A one-dimensional cluster ABCD with contact forces

The real line holds one particle A of mass 1, one particle B of mass 1, one particle C of mass 1 and one particle D of mass 1. H = Σpᵢ²/2mᵢ + Σgᵢⱼδ(xᵢ − xⱼ) over six pairs (ħ = 1), where g(AB) = 1, g(AC) = 0, g(AD) = −2, g(BC) = −1, g(BD) = −3 and g(CD) = −2. Is ABCD stable, and where is the bottom E of its spectrum?

Decimal bounds, including those on the margin of stability, are rounded outwards (lower ones down, upper ones up). Percentages come from the printed bounds.

A pair of reduced mass μ has the cusp exp(−κ|x|), with κ = −μg: κ(AB) = −1 × 1/2 = −1/2, κ(AC) = 0 × 1/2 = 0, κ(AD) = 2 × 1/2 = 1, κ(BC) = 1 × 1/2 = 1/2, κ(BD) = 3 × 1/2 = 3/2 and κ(CD) = 2 × 1/2 = 1. So AD is bound at −½ × 1 × 2 = −1, BC is bound at −½ × 1/2 × 1 = −1/4, BD is bound at −½ × 3/2 × 3 = −9/4 and CD is bound at −½ × 1 × 2 = −1.

Hall–Post: the internal kinetic energy is the sum of the pairs' relative ones with weights (mᵢ + mⱼ)/4, and each weight divides that pair's energy. Dropping the AB repulsion leaves E ≥ −1/(1/2) − (1/4)/(1/2) − (9/4)/(1/2) − 1/(1/2) = −9.

Barta: E is at least the least Hψ/ψ of any positive ψ. The product ψ of the six cusps cancels every δ, and decays in each gap at the rate a = Σκ of the pairs spanning it. With vᵢ = −∂ᵢ ln ψ/mᵢ, the twelve orderings up to reflection have
ordering | a | v | Hψ/ψ = −Σ½mv² | probability
ABCD | 1/2, 3, 7/2 | −1/2, −5/2, −1/2, 7/2 | −19/2 | 9/172
ABDC | 1/2, 3, 3/2 | −1/2, −5/2, 3/2, 3/2 | −11/2 | 21/172
ACBD | 1/2, 2, 7/2 | −1/2, −3/2, −3/2, 7/2 | −17/2 | 27/344
ACDB | 1/2, 2, 3/2 | −1/2, −3/2, 1/2, 3/2 | −5/2 | 63/344
ADBC | 1/2, 2, 3/2 | −1/2, −3/2, 1/2, 3/2 | −5/2 | 63/344
ADCB | 1/2, 2, 3/2 | −1/2, −3/2, 1/2, 3/2 | −5/2 | 63/344
BACD | 3/2, 3, 7/2 | −3/2, −3/2, −1/2, 7/2 | −17/2 | 3/172
BADC | 3/2, 3, 3/2 | −3/2, −3/2, 3/2, 3/2 | −9/2 | 7/172
BCAD | 3/2, 2, 7/2 | −3/2, −1/2, −3/2, 7/2 | −17/2 | 9/344
BDAC | 3/2, 2, 3/2 | −3/2, −1/2, 1/2, 3/2 | −5/2 | 21/344
CABD | 3/2, 2, 7/2 | −3/2, −1/2, −3/2, 7/2 | −17/2 | 9/344
CBAD | 3/2, 2, 7/2 | −3/2, −1/2, −3/2, 7/2 | −17/2 | 9/344
The least value, in ABCD, proves E ≥ −19/2 = −9.5000. The probabilities go as 1/Πa, and averaging gives E ≤ −375/86 ≤ −4.3604.

The v need not be a gradient. Squaring ∂ᵢ + mᵢvᵢ proves E ≥ −max Σ½mv² whenever the separation speeds of two neighbours, before and after their exchange, add up to at least −2g: −2 for AB, 0 for AC, 4 for AD, 2 for BC, 6 for BD and 4 for CD. The optimum rounds to this, with v reversed and negated in mirror images.
ordering | v | Σ½mv²
ABCD | −0.34, −1.82, −0.39, 2.55 | 5.0413
ABDC | −0.56, −2.28, 0.88, 1.94 | 5.025
ACBD | −0.56, −1.35, −0.78, 2.71 | 5.0443
ACDB | −0.88, −1.7, 0.03, 2.54 | 5.05845
ADBC | −1.56, −1.59, 1.25, 1.89 | 5.04815
ADCB | −1.59, −1.44, 0.83, 2.19 | 5.04335
BACD | −0.88, −1.4, −0.41, 2.68 | 5.04245
BADC | −1.41, −1.69, 1.1, 2.01 | 5.04715
BCAD | −1.25, −0.21, −1.2, 2.65 | 5.03455
BDAC | −2.44, −0.26, 0.95, 1.77 | 5.0283
CABD | −1.19, −0.4, −1.12, 2.7 | 5.06025
CBAD | −1.09, −0.13, −1.41, 2.62 | 5.02875
In ABDC, for instance, AB has −1.72 − 0.28 = −2 with BADC, BD has 3.16 + 2.84 = 6 with ADBC and DC has 1.06 + 2.94 = 4 with ABCD. Hence E ≥ −5.06025.

For an upper bound, let the rate in a gap depend freely on the two groups that it separates: a = 0.87 for A–BCD, 2 for B–ACD, 1.7 for C–ABD, 3 for D–ABC, 2.9 for AB–CD, 2.2 for AC–BD and 2.5 for AD–BC.
ordering | probability, rounded to sum to 1 | v | Σ½mv² | contacts Σga
ABCD | 0.0723 | −0.87, −2.03, −0.1, 3 | 6.944 | 0.87 − 2.9 − 6 = −8.03
ABDC | 0.1275 | −0.87, −2.03, 1.2, 1.7 | 4.604 | 0.87 − 8.7 − 3.4 = −11.23
ACBD | 0.0953 | −0.87, −1.33, −0.8, 3 | 6.083 | −2.2 − 9 = −11.2
ACDB | 0.1429 | −0.87, −1.33, 0.2, 2 | 3.283 | −4.4 − 6 = −10.4
ADBC | 0.1480 | −0.87, −1.63, 0.8, 1.7 | 3.472 | −1.74 − 7.5 − 1.7 = −10.94
ADCB | 0.1258 | −0.87, −1.63, 0.5, 2 | 3.832 | −1.74 − 5 − 2 = −8.74
BACD | 0.0314 | −2, −0.9, −0.1, 3 | 6.910 | 2 − 6 = −4
BADC | 0.0555 | −2, −0.9, 1.2, 1.7 | 4.570 | 2 − 5.8 − 3.4 = −7.2
BCAD | 0.0365 | −2, −0.5, −0.5, 3 | 6.750 | −2 − 6 = −8
BDAC | 0.0731 | −2, −0.2, 0.5, 1.7 | 3.590 | −6 − 4.4 = −10.4
CABD | 0.0488 | −1.7, −0.5, −0.8, 3 | 6.390 | 2.2 − 9 = −6.8
CBAD | 0.0429 | −1.7, −0.8, −0.5, 3 | 6.390 | −1.7 + 2.5 − 6 = −5.2
The unrounded entries give E ≤ −4.7178, and sums of 3, 8 and 24 such functions give −4.7586, −4.7971 and −4.8185 (0.79 s).

Against E ≤ −4.8185, relative gaps are 87% for Hall–Post, 97% for Barta and 4.6% for the unrounded v, whose bound is −5.0419 (20 ms). Dropping the AB repulsion lowers that to −5.593. Uncertified, the optimum's multipliers (and the trial state) give probability 0.116 (0.137) to ADBC, 0.118 (0.132) to ACDB and 0.128 (0.127) to ABDC, the trial state's three likeliest orderings, while ⟨δ⟩ is 0.38 (0.51) for AB, 0.51 (0.58) for AC, 0.99 (0.86) for AD, 1.01 (1.06) for BC, 1.61 (1.60) for BD and 1.31 (1.28) for CD.

The same bound on the fragments gives thresholds of at least −4.3004 for A + BCD, at least −2.9889 for C + ABD, −9/4 for AC + BD, at least −2.1436 for B + ACD, −5/4 for AD + BC, −1 for AB + CD and at least −0.2501 for D + ABC. So ABCD is stable, by at least 0.5181, or about 11% of |E|.